TM gap above band 4 of a hexagonal photonic crystal of round rods, with plane group p3m1

Light in the plane of an infinite crystal obeys −∇²E = (2πν)² εE, for the field perpendicular to the plane, where ν is 1 over the vacuum wavelength. The cell is spanned by two unit vectors 120° apart. With centres in fractional coordinates, ε = 6 in discs of radius 0.12 centred at (0.15, 0.3), (0.15, 0.85) and (0.7, 0.85); and ε = 1 elsewhere. Bound max ν₄(k) and min ν₅(k) over the Brillouin zone.

Bounds, including that on |k|, are rounded outwards (lower ones down, upper ones up). So are the percentages that bound gap/midgap, which come from the printed bounds on ν.

Wave vectors are listed in the reciprocal basis, so exp(2πi G·r) is periodic for integers G = (h, j), and |G|² = (4/3)[h² + hj + j²]. The discs fill f = 3×π×0.12²/(√3/2) ≈ 0.1567 of the cell. So ε has mean 1.784 and Fourier coefficients 5 × f F S, where F = 2J₁(x)/x at x = 2π|G| × radius, and S is the mean of exp(−2πi G·r) over the centres. These are the first few, with each entry calculated from unrounded values:

G | G² | x | F | S | coefficient
(1, 0) | 4/3 | 0.87 | 0.908 | 0.289 − 0.222i | 0.206 − 0.158i
(1, 1) | 4 | 1.51 | 0.741 | −0.301 | −0.175
(2, 0) | 16/3 | 1.74 | 0.666 | −0.476 − 0.830i | −0.248 − 0.433i
(2, 1) | 28/3 | 2.30 | 0.468 | −0.074 − 0.407i | −0.027 − 0.149i
(3, 0) | 12 | 2.61 | 0.358 | −0.364 − 0.402i | −0.102 − 0.113i
(2, 2) | 16 | 3.02 | 0.221 | 0.873 | 0.151
(3, 1) | 52/3 | 3.14 | 0.182 | 0.214 + 0.119i | 0.031 + 0.017i

Write [g] for a function's matrix in the kept plane waves. Ritz's method, with [ε], gives upper bounds. By Cauchy–Schwarz, multiplication by a positive g is at least the operator that is [1/g]⁻¹ on those waves and 0 on the rest. Apply that to g = c − ε, with a constant c > 6. The omitted waves then decouple and see ε = c. So replacing [ε] by c − [1/g]⁻¹ gives lower bounds, so long as each omitted wave has |k + G|² ≥ cν².

Symmetry and time reversal leave 1/12 of the zone, a triangle with corners Γ = (0, 0), M = (1/2, 0) and K = (1/3, 1/3). There |k| ≤ 0.667, so c = (least omitted |G| − 0.667)²/1.14², rounded down, serves up to ν = 1.14. Where a coarse search puts the edges:

waves | next G² | c | ν₄ at Γ | ν₅ at (1/8, 0) | time
13 | 16/3 | 2.07 | ≤ 0.958, no lower bound | ≤ 1.006, no lower bound | 4 ms
43 | 52/3 | 9.4 | [0.875, 0.923] | [0.913, 0.975] | 14 ms
121 | 48 | 30.1 | [0.9122, 0.9168] | [0.9586, 0.9647] | 71 ms
349 | 388/3 | 88.1 | [0.91539, 0.91623] | [0.9627, 0.9639] | 1.0 s

With 349 waves, the symmetry points and corners have:

k | vacuum ν² | ν₄ | ν₅
Γ | 0, 4/3 (×6) | [0.915, 0.917] | [0.994, 0.996]
M | 1/3 (×2), 1 (×2), 7/3 (×4) | [0.813, 0.814] | [1.048, 1.050]
K | 4/9 (×3), 16/9 (×3) | [0.836, 0.837] | [1.066, 1.068]

The quadratic form is convex in k. So on a triangle, the top Ritz value in the centre's four lowest states is greatest at a corner, and bounds ν₄ from above. Five triangles give ν₄ ≤ 0.9319:

corners | its ν there
Γ, (1/8, 0), (1/12, 1/12) | 0.9319, 0.9078, 0.9062
(1/12, 1/12), (1/4, 0), (1/6, 1/6) | 0.9028, 0.8694, 0.8591
(1/8, 0), (1/4, 0), (1/12, 1/12) | 0.9055, 0.8644, 0.9045
(1/6, 1/6), M, K | 0.8641, 0.8428, 0.8640
(1/4, 0), M, (1/6, 1/6) | 0.8617, 0.8213, 0.8746

For ν₅, take the lower-bound form, replace it by its tangent in k at the centre, and add a large penalty, of rank four, on its own four lowest states there. The least eigenvalue is then at most ν₅², and concave in k, so it's least at a corner. Five triangles give ν₅ ≥ 0.9522:

corners | its ν there
Γ, (1/8, 0), (1/12, 1/12) | 0.9765, 0.9569, 0.9522
(1/12, 1/12), (1/4, 0), (1/6, 1/6) | 0.9543, 0.9806, 0.9847
(1/8, 0), (1/4, 0), (1/12, 1/12) | 0.9587, 0.9783, 0.9574
(1/6, 1/6), M, K | 0.9738, 1.0294, 1.0480
(1/4, 0), M, (1/6, 1/6) | 0.9817, 1.0350, 0.9709

Now bisect the worst cell repeatedly, each half keeping its parent's bound if that is better.

triangles | max ν₄ ≤ | min ν₅ ≥ | gap/midgap ≥ | time
1 + 1 | 0.9993 | 0.8444 | not proved | 0.6 s
5 + 5 | 0.9319 | 0.9522 | 2.1% | 3.1 s
20 + 20 | 0.9163 | 0.9604 | 4.6% | 11 s
20 + 80 | 0.9163 | 0.9621 | 4.8% | 33 s

So 0.9163 < ν < 0.9621 has no TM mode. Conversely ν₄ ≥ 0.91539 at Γ and ν₅ ≤ 0.9634 at (5/64, 1/16), which encloses both edges and limits the ratio to 5.2%. Before rounding, the cutoff's uncertainty in those two levels makes up 97% of the enclosures' combined width. Those two Ritz states hold 42% and 44% of their electric energy where ε = 6.

TE modes fill this gap: band 4 runs from below 0.9 at M to above 1.096 at K.

With 151 waves and other sizes:

radius | max ν₄ | min ν₅
0.105 | [0.950, 0.955] | [1.018, 1.026]
0.115 | [0.926, 0.932] | [0.977, 0.986]
0.125 | [0.893, 0.901] | [0.934, 0.944]
0.135 | [0.859, 0.867] | [0.892, 0.901]

Raising ε anywhere lowers every frequency, so 0.932 < ν < 0.934 stays free of TM modes even if each radius errs independently by up to 0.005.